Randomly cut springs in a harmonic square lattice with diagonals: the zero-point energy

Atoms of mass 1 on the infinite square lattice with diagonals (both diagonals of every square are bonds) have one displacement x each. A site has 4 side bonds and 4 diagonal bonds. A bond costs ½K(x_i − x_j)², with K = 1 (side) and 3 (diagonal). Independently, with probability 1/3, each diagonal bond is removed.
Bound the quantum ground-state energy per atom, e, with ħ = 1.

Bounds and ranges, including those in percent, are rounded outwards (lower ends down, upper ends up). Gaps and other percentages come from the printed bounds.

Let ξ = 1 or 0 be the factor on a diagonal bond's stiffness, so that ξ_k = ⟨ξᵏ⟩ = 2/3 for every k ≥ 1. With D the force-constant matrix in mass-weighted coordinates, e = ½ tr √D per atom. This is 1.94707 to 1.94711 if every ξ = 1, and 0.95806 to 0.95810 if every ξ = 0. It is jointly concave in the ξ's and, as a trace norm, jointly convex in their square roots. By Jensen's inequality, the uniform crystal with ξ = 2/3 gives e ≤ 1.689, and that with ξ = 4/9 = ⟨√ξ⟩² gives e ≥ 1.490. Raising one ξ lowers D^(−1/2), and with it the slope of e in any other, so e is also concave in the probability. Two pure domains thus give e ≥ 2/3 × 1.94707 + 1/3 × 0.95806 ≥ 1.617.

At most μ₀ = 1 mode per atom can have ω > 0. The moments μ_k = tr Dᵏ per atom are sums over closed walks on the springs. Staying on one has the weight K(1/m_i + 1/m_j), and stepping to another at the same atom ±K/m. Using one diagonal bond j times brings a factor ξ_j:
μ₁ = 4 + 12ξ₁ = 12
μ₂ = 20 + 96ξ₁ + 72ξ₂ + 108ξ₁² = 180
μ₃ = 112 + 648ξ₁ + 864ξ₂ + 1296ξ₁² + 432ξ₃ + 1944ξ₁ξ₂ + 648ξ₁³ = 3040
μ₄ = 676 + 4224ξ₁ + 7488ξ₂ + 11088ξ₁² + 6912ξ₃ + 31104ξ₁ξ₂ + 10368ξ₁³ + 2592ξ₄ + 15552ξ₁ξ₃ + 8748ξ₂² + 25272ξ₁²ξ₂ + 2592ξ₁⁴ = 55444

Now 2e sums ω over the modes, and μ_k sums ω²ᵏ. By Hölder's inequality, e ≤ ½√(μ₀μ₁) ≤ 1.7321 and e ≥ ½√(μ₁³/μ₂) ≥ 1.5491. Polynomials that are nonnegative for ω ≥ 0 and have no odd power beyond ω, summed over the modes, do better:
(ω − 3)²(ω − 4)²(ω² + 14ω + 61) = ω⁶ − 62ω⁴ + 2245ω² − 8232ω + 8784 ≥ 0, so 16464e ≤ 8784μ₀ + 2245μ₁ − 62μ₂ + μ₃, or e ≤ 1.6767.
ω(ω − 3)²(ω − 5)²(79ω³ + 1264ω² + 7201ω + 15360) = 79ω⁸ − 5597ω⁶ + 145549ω⁴ − 2066175ω² + 3456000ω ≥ 0, so 6912000e ≥ 2066175μ₁ − 145549μ₂ + 5597μ₃ − 79μ₄, or e ≥ 1.6247.

Such polynomials with n double roots need the moments up to μ_2n, and the best roots are Gauss nodes. The moments are exact, from an expansion in the fluctuations of ξ with the listed number of terms.
n | μ_2n/μ_(2n−1) | terms | e ≥ | e ≤ | gap/upper bound | seconds from n − 1 to n
2 | 18.2 | 155 | 1.635 | 1.675 | 2.4% | 0.003
3 | 20.0 | 1347 | 1.6522 | 1.6666 | 0.86% | 0.006
4 | 21.1 | 11392 | 1.6576 | 1.6645 | 0.41% | 0.03
5 | 21.9 | 93776 | 1.6599 | 1.6637 | 0.23% | 0.5
6 | 22.4 | 757536 | 1.66095 | 1.66325 | 0.14% | 5
In all, 1.66095 ≤ e ≤ 1.66325.

The random mixture lies 2.6% to 2.9% above two pure domains. At other probabilities, with n = 5:
probability | μ₁ | μ₂ | e ≥ | e ≤ | excess over domains
0.1 | 14.8 | 258.68 | 1.86357 | 1.86640 | 0.8% to 1.0%
0.25 | 13 | 206.75 | 1.7349 | 1.7383 | 2.0% to 2.3%
0.5 | 10 | 131 | 1.5015 | 1.5062 | 3.3% to 3.7%
0.75 | 7 | 68.75 | 1.2414 | 1.2475 | 2.9% to 3.6%
0.9 | 5.2 | 37.88 | 1.0721 | 1.0783 | 1.4% to 2.1%